Contact forces on a line: energy bounds for AAAAABB with masses 1 : 2

Particles on a continuous line, at zero total momentum, have H = Σpᵢ²/2mᵢ − Σgᵢⱼ δ(xᵢ − xⱼ), with ħ = 1, masses m_A = 1 and m_B = 2, and couplings g_AA = 1, g_AB = 2 and g_BB = 0. Like particles are bosons. Bound the bottom E of the spectrum of AAAAABB, and test its stability.

Bounds given as decimals are rounded outwards (lower ones down, upper ones up), and decimal values of ε down. Percentages come from the printed numbers.

Pairs. If the kinetic energy is shared out as Σaᵢⱼpᵢⱼ², with pᵢⱼ conjugate to xᵢ − xⱼ, each attractive pair contributes at least −g²/4a. With μ the reduced mass, the naive a = 1/(12μ) drops the pairs' overall motion, and Hall and Post's a = (mᵢ + mⱼ)/(2μΣm) does not. Their optimized version also mixes spectators' momenta into each pᵢⱼ (particles are numbered alphabetically). Percentages are gaps to the best upper bound, relative to its size.
The attractive pairs AA and AB get a = (1/6, 1/8) and E ≥ 10 × (−3/2) + 10 × (−8) = −95 (165%), or a = (2/9, 1/4) and E ≥ 10 × (−9/8) + 10 × (−4) = −205/4 (43%). With p₁₂ = (p₁ − p₂)/2 and p₁₆ = (p₁ − p₆)/2 − (7/43)(p₂ + p₃ + p₄ + p₅) − (17/172)p₇, the shares can be a = (0.1817, 0.3105), rounded down, and E ≥ −45.97 (28%).

Orderings. Cut space into the orderings of the particles, and split each contact's g into shares y and y′ for the two orderings that meet there. In one ordering, give the particles numbers u that step up by y from left to right. Completing the squares |∂ᵢΨ + 2mᵢuᵢΨ|², with Σmu shifted to 0, absorbs those shares and leaves the energy ε = −2[Σmu² − (Σmu)²/Σm], so E ≥ min ε. One choice is y = g/2. Another is Barta's, 2mᵢuᵢ = −∂ᵢ ln ψ for ψ = exp(−Σκᵢⱼ|xᵢ − xⱼ|) with κ = μg, and then ε is ψ's local energy. Mirror images are counted together.
Here κ = 1/2 (AA), 4/3 (AB) and 0 (BB).
ordering | ε for y = g/2 | 2mu from ψ | its ε
AAAAABB | −205/9 | −14/3, −11/3, −8/3, −5/3, −2/3, 20/3, 20/3 | −45
AAAABAB | −397/9 | −14/3, −11/3, −8/3, −5/3, 4, 2, 20/3 | −119/3
AAAABBA | −21 | −14/3, −11/3, −8/3, −5/3, 4, 4, 14/3 | −373/9
AAABAAB | −44 | −14/3, −11/3, −8/3, 4/3, 1, 2, 20/3 | −317/9
AAABABA | −430/9 | −14/3, −11/3, −8/3, 4/3, 1, 4, 14/3 | −37
AAABBAA | −181/9 | −14/3, −11/3, −8/3, 4/3, 4/3, 11/3, 14/3 | −119/3
AABAAAB | −385/9 | −14/3, −11/3, −4/3, 0, 1, 2, 20/3 | −95/3
AABAABA | −418/9 | −14/3, −11/3, −4/3, 0, 1, 4, 14/3 | −301/9
AABABAA | −49 | −14/3, −11/3, −4/3, 0, 4/3, 11/3, 14/3 | −325/9
ABAAAAB | −364/9 | −14/3, −4, −1, 0, 1, 2, 20/3 | −29
ABAAABA | −44 | −14/3, −4, −1, 0, 1, 4, 14/3 | −277/9
BAAAAAB | −37 | −20/3, −2, −1, 0, 1, 2, 20/3 | −245/9
Halving is limited by AABABAA, where u = (0, 1/2, 3/2, 5/2, 7/2, 9/2, 5) and E ≥ −2[323/4 − (45/2)²/9] = −49 (36%). Barta's choice is limited by AAAAABB, and gives E ≥ −45 (25%).

Best shares. Maximizing min ε, with y + y′ ≥ g at each contact, is a convex problem, whose solution is rounded here. The last column compares its multipliers with the orderings' probabilities in the best one-term trial state, each rounded so that they add up to 1.
ordering | y | ε | probability
AAAAABB | 0.5, 0.5, 0.5, 0.5, 1.641, 0 | −36.00 | 0.055 / 0.046
AAAABAB | 0.5, 0.5, 0.5, 1.445, 0.359, 0.631 | −36.01 | 0.072 / 0.065
AAAABBA | 0.5, 0.5, 0.5, 1.596, 0, 1.369 | −36.01 | 0.109 / 0.101
AAABAAB | 0.5, 0.5, 1.288, 0.555, 0.5, 0.746 | −36.00 | 0.081 / 0.078
AAABABA | 0.5, 0.5, 1.4, 0.404, 0.546, 1.254 | −36.00 | 0.126 / 0.121
AAABBAA | 0.5, 0.5, 1.53, 0, 1.454, 0.5 | −36.00 | 0.141 / 0.134
AABAAAB | 0.5, 1.153, 0.712, 0.5, 0.5, 0.83 | −36.02 | 0.079 / 0.086
AABAABA | 0.5, 1.24, 0.6, 0.5, 0.666, 1.17 | −36.01 | 0.126 / 0.133
AABABAA | 0.5, 1.334, 0.47, 0.47, 1.334, 0.5 | −36.02 | 0.073 / 0.074
ABAAAAB | 1.032, 0.847, 0.5, 0.5, 0.5, 0.9 | −36.01 | 0.065 / 0.077
ABAAABA | 1.1, 0.76, 0.5, 0.5, 0.76, 1.1 | −35.98 | 0.053 / 0.060
BAAAAAB | 0.968, 0.5, 0.5, 0.5, 0.5, 0.968 | −35.99 | 0.020 / 0.025
So E ≥ −36.02, and with six decimals in y, E ≥ −36.000 (0.25%, 0.1 s).

Upper bounds. The state exp(−Σ c × gap between neighbours) is continuous if each rate c depends only on the two groups that the gap separates, and an ordering then has weight Π1/c, as does its mirror image.
Barta's ψ has c = 14/3 (A|AAAABB), 20/3 (B|AAAAAB), 25/3 (AA|AAABB), 26/3 (AB|AAAAB), 40/3 (BB|AAAAA), 11 (AAA|AABB), 29/3 (AAB|AAAB) and 38/3 (ABB|AAAA), and the weighted mean of its ε gives E ≤ −35.60. Rates (4.6, 7.1, 8.2, 9.1, 13, 11, 10, 12) give −35.758, and a sum of six such terms gives −35.909 (12 s).

Result. The same method bounds the fragments, whose energies are the break-up thresholds. For the whole cluster, −36.000 ≤ E ≤ −35.909. The thresholds obey E(AAAABB) ≥ −24.307, E(AAAAAB) ≥ −18.712, E(AAABB) + E(AA) ≥ −15.312 and E(AAAAB) + E(AB) ≥ −13.395, and the rest are no lower than the last, so AAAAABB is stable by at least 11.